One qubit and two modes with tilted and rotating-wave coupling

With Pauli matrices X, Y, Z and untruncated oscillators a and b, in units of a's quantum,
H = Z + a†a + 0.5b†b + (0.4X + 0.2Z)(a + a†) + [(X − iY)b† + h.c.].
Bound the ground energy E from below, by sums of squares and by constraints on the ground state's moments.

Bounds are rounded outwards (lower ones down, upper ones up). Gaps and percentages come from the printed numbers, unless stated otherwise.

H is real. A Ritz state with up to 16 quanta gives E ≤ −2.451704, which is S ≈ 1.45 below the uncoupled level at −1.000. Dropping the squares A†A with A = 0.4X + 0.2Z + a and 0.5A†A with A = 2X − 2iY + b leaves −4.2 − 3Z, so E ≥ −7.2000, a gap of 3.3 S.

Any other squares A†A may be dropped too, if what remains acts on the qubit alone. Letting A combine a, a†, b, b† and qubit operators of the same symmetry gives −4.3698, closing 60% of that gap. Further terms in A, the best pair first, with the runners-up in brackets:
Zb and Zb†: −2.5172, 99% closed (in their place, the pair with Za would reach about −4.2332 and that with Xa −4.3337).
iYa and iYa†: −2.5005, 99% closed (in their place, the pair with Xa would reach about −2.5013 and that with iYb −2.5027).
Xb and Xb†: −2.4831, 99% closed (in their place, the pair with iYb would reach about −2.4831 and that with Xa −2.4963).

Pruned and rounded, such a certificate is H = R + Σ Qᵢⱼvᵢ†vⱼ, with Q positive semidefinite and given by its lower triangle:
v = (X, iY, a, b, b†, iYa, Zb, Zb†),
Q = [1.32; −0.39, 1.15; 0.4, 0, 0.79; 0.29, −0.3, 0, 0.13; 0.2, 0.21, 0, 0, 0.12; −0.2, 0, −0.39, 0, 0, 0.21; −0.29, 0.3, 0, −0.11, 0, 0, 0.13; 0.2, 0.21, 0, 0, 0.11, 0, 0, 0.12].
Expanding reproduces H's terms with oscillators, here up to adjoints:
Xa: 0.4
Za: 0.2
Xb: 0.29 + 0.2 + 0.3 + 0.21 = 1
iYb: 0.29 + 0.2 + 0.3 + 0.21 = 1
a†a: 0.79 + 0.21 = 1
b†b: 0.13 + 0.12 + 0.13 + 0.12 = 0.5
Zb†b: −2·0.11 + 2·0.11 = 0
What remains is R = −2.71, so E ≥ −2.71. This short version closes 95% of the first gap.

Allowing every A that is linear in the oscillators is the same as minimizing ⟨H⟩ over moments of degree 2 with all ⟨A†A⟩ ≥ 0, and gives −2.4820. An eigenstate also has ⟨[H, O]⟩ = 0, which that optimum violates. Of the most violated cases, these four gain most, with shares from unrounded bounds:
[H, Xb] = −1 − Z − 0.5Xb + 2iYb + 0.4i(Yab + Ya†b) + 2(Zb² − Zb†b) has the mean 0.82. Imposed alone, it closes 58% of what is left.
[H, iYb] = −1 − Z + 2Xb − 0.5iYb + 0.4(Xab + Xa†b) − 0.8(Zab + Za†b) − 2(Zb² + Zb†b) has the mean −0.79. Imposed alone, it closes 15% of what is left.
[H, Xa] = −0.4 + 0.2iY − Xa + 2iYa + 0.4i(Ya² + Ya†a) + 2(Zab − Zb†a) has the mean 0.13. Imposed alone, it closes 13% of what is left.
[H, iYa] = 0.2X − 0.4Z + 2Xa − iYa + 0.4(Xa² + Xa†a) − 0.8(Za² + Za†a) − 2(Zab + Zb†a) has the mean −0.19. Imposed alone, it closes 6.9% of what is left.
A ground state has ⟨O†[H, O]⟩ ≥ 0 as well, since O cannot lower its energy. The cases that limit the fourth moments are
O = a²: ⟨0.8Xa†²a + 0.4Za†²a + 2a†²a²⟩ ≤ 0.
O = ab: ⟨Xa†b†a − iYa†b†a + 0.4Xa†b†b + 0.2Za†b†b + 1.5a†b†ab⟩ ≤ 0.
O = b²: ⟨2Xb†²b − 2iYb†²b + b†²b²⟩ ≤ 0.

In the table O runs over the products whose commutator fits the degree, and ⟨Oᵢ†[H, Oⱼ]⟩ is a positive matrix.
constraints | moments | lower bound | gap/S | time
degree 2: squares | 32 | −2.4820 | 0.021 | 10 ms
and [H, O] | 32 | −2.4584 | 0.0046 | 20 ms
and O†[H, O] | 32 | −2.4584 | 0.0046 | 30 ms
degree 4: squares alone | 145 | −2.4820 | 0.021 | 80 ms
and O†[H, O] for O = a², ab, b² | 145 | −2.4575 | 0.0040 | 50 ms
and [H, O] | 145 | −2.45257 | 6.0e-4 | 60 ms
and O†[H, O] | 145 | −2.451788 | 5.8e-5 | 0.1 s
Squares of degree 4 alone gain nothing, as their quartic terms cannot cancel. The solver's residuals are bounded with the ground state's ‖aᵏψ‖ ≤ 0.6ᵏ and ‖bᵏψ‖ ≤ 4ᵏ, which follow from taking those powers for O. Maximizing ⟨H⟩ under the last row's constraints gives E ≤ −2.402 with no trial state.

With ⟨H⟩ held below the Ritz bound, the sixth row encloses these moments of the equal mixture of ground states:
moment | first row's optimum (uncertified) | proved
⟨Z⟩ | −0.183 | [−0.213, −0.207]
⟨Xa⟩ | −0.389 | [−0.354, −0.343]
⟨Za⟩ | −0.048 | [−0.097, −0.087]
⟨Xb⟩ | −1.796 | [−1.56, −1.50]
⟨iYb⟩ | −0.136 | [−0.43, −0.37]
⟨a²⟩ | 0.165 | [0.155, 0.161]
⟨a†a⟩ | 0.160 | [0.149, 0.156]
⟨b†b⟩ | 3.469 | [3.49, 3.61]